Temple's bound with a proved gap for an 11-site piece of the triangular lattice in the Hubbard model

The sites, with one orbital each, lie on a triangular grid:

 1   2       3   4   5
       6   7   8   9  10
            11

The 16 nearest-neighbour bonds are 1–2, 3–4–5, 6–7–8–9–10, 2–6, 3–7, 3–8, 4–8, 4–9, 5–9, 5–10, 7–11 and 8–11. The Hamiltonian is H = −t Σ hᵢⱼ + U Σ nᵢ↑nᵢ↓, where hᵢⱼ = Σσ (c†ᵢσ cⱼσ + h.c.) hops along a bond. Here t = 1 and U = 3, so energies are in units of t.

With four electrons and total spin 0, this finite lattice model has 1,210 multiplets, with energies E₀ ≤ E₁ ≤ …. We bound E₀ from both sides, using only products of the Hamiltonian with vectors.

Bounds are rounded outwards: lower ones (including Temple's ρ) down, and upper ones (the mean energies) up. Differences and percentages come from the printed numbers.

Temple's inequality says that a state with mean energy m and variance σ² gives E₀ ≥ m − σ²/(ρ − m), provided that m < ρ ≤ E₁. It follows from ⟨(H − E₀)(H − ρ)⟩ ≥ 0. A Ritz value for E₁ is an upper bound, so it can't serve as ρ. But the repulsion is positive, so no level Eⱼ falls as U grows, and at U = 0 all are known. The one-electron levels are −3.5477, −2.1607, −1.4109, −0.5455, −0.1640, 0.4102, 0.6915, 1.1483, 1.6348, 1.8830 and 2.0609. Listing their occupations from the lowest up, the free singlets begin:

level | occupations | energy
E₀ | 22 | −11.4168
E₁ | 211 | −10.6670
E₂ | 202 | −9.9172
E₃ | 2101 | −9.8016
E₄ | 21001 | −9.4201
E₅ | 121 | −9.2800

The free E₁ gives ρ = −10.667, but at U = 3 the best trial state has m = −10.39735748, which is above it. So start from E₂ ≥ −9.918 and raise U in steps, with the start and the steps planned from the numerical low spectrum up to the final U. Eⱼ ≥ x means that at most j levels lie below x, so finding i of them in a window under x leaves at most j − i below the window, there and at all larger U. Residuals verify each value to 10⁻⁴ (0.01 s in all, without the planning).

U | known | eigenvalues found below that | conclusion
2.7 | E₂ ≥ −9.918 | −9.9205 | E₁ ≥ −9.921

So ρ = −9.921 is valid at U = 3. The trial states are Lanczos vectors grown from the free ground singlet, which has Σ⟨nᵢ↑nᵢ↓⟩ = 0.00004 + 0.0009 + 0.0287 + 0.0485 + 0.0725 + 0.0091 + 0.1021 + 0.0762 + 0.0869 + 0.0310 + 0.0204 ≈ 0.4763, and so m ≈ −11.4168 + 3×0.4763. The tridiagonal matrix begins with −9.99, −1.01, 0.87, 1.53, −1.60 on its diagonal and 1.76, 2.80, 6.65, 5.51 beside it. Lehmann's bound is Temple's for the vector of the same Krylov space that makes it highest. Widths are shares of the 0.410 that m gains in all.

Lanczos steps | m ≥ E₀ | σ² | ρ − m | Temple | width | Lehmann | width
0 | −9.9877 | 3.08 | 0.0667 | −56.2 | 11271% | −56.2 | 11271%
1 | −10.318 | 0.270 | 0.397 | −11.00 | 166% | −10.95 | 154%
2 | −10.344 | 0.109 | 0.423 | −10.61 | 65% | −10.53 | 45%
3 | −10.359 | 0.0563 | 0.438 | −10.49 | 32% | −10.431 | 18%
4 | −10.370 | 0.0542 | 0.449 | −10.50 | 32% | −10.411 | 10%
6 | −10.38947 | 0.0307 | 0.46847 | −10.456 | 16% | −10.402 | 3.1%
8 | −10.3958 | 0.00672 | 0.4748 | −10.410 | 3.5% | −10.3992 | 0.83%
10 | −10.39707 | 0.00123 | 0.47607 | −10.3997 | 0.64% | −10.39797 | 0.22%
12 | −10.397317 | 0.000209 | 0.476317 | −10.39776 | 0.11% | −10.39752 | 0.050%
15 | −10.39735748 | 0.0000079 | 0.47635748 | −10.397375 | 0.0043% | −10.397368 | 0.0026%

Taking E₀ ≈ −10.39735748, after three steps the upper bound is off by 0.038 and Temple's by 0.093. The inequality allows the admixed states to sit at ρ, 0.476 above E₀, while their typical excitation energy σ²/(m − E₀) is 0.0563/0.038 ≈ 1.5. The numerical E₁ ≈ −9.857 in place of ρ would narrow Temple's last bracket by a factor of 1.13. Temple's last bound is −10.397375, and Lehmann's best gives −10.397368 ≤ E₀ ≤ −10.39735748. This singlet is nondegenerate, with the next at least 0.47635748 higher.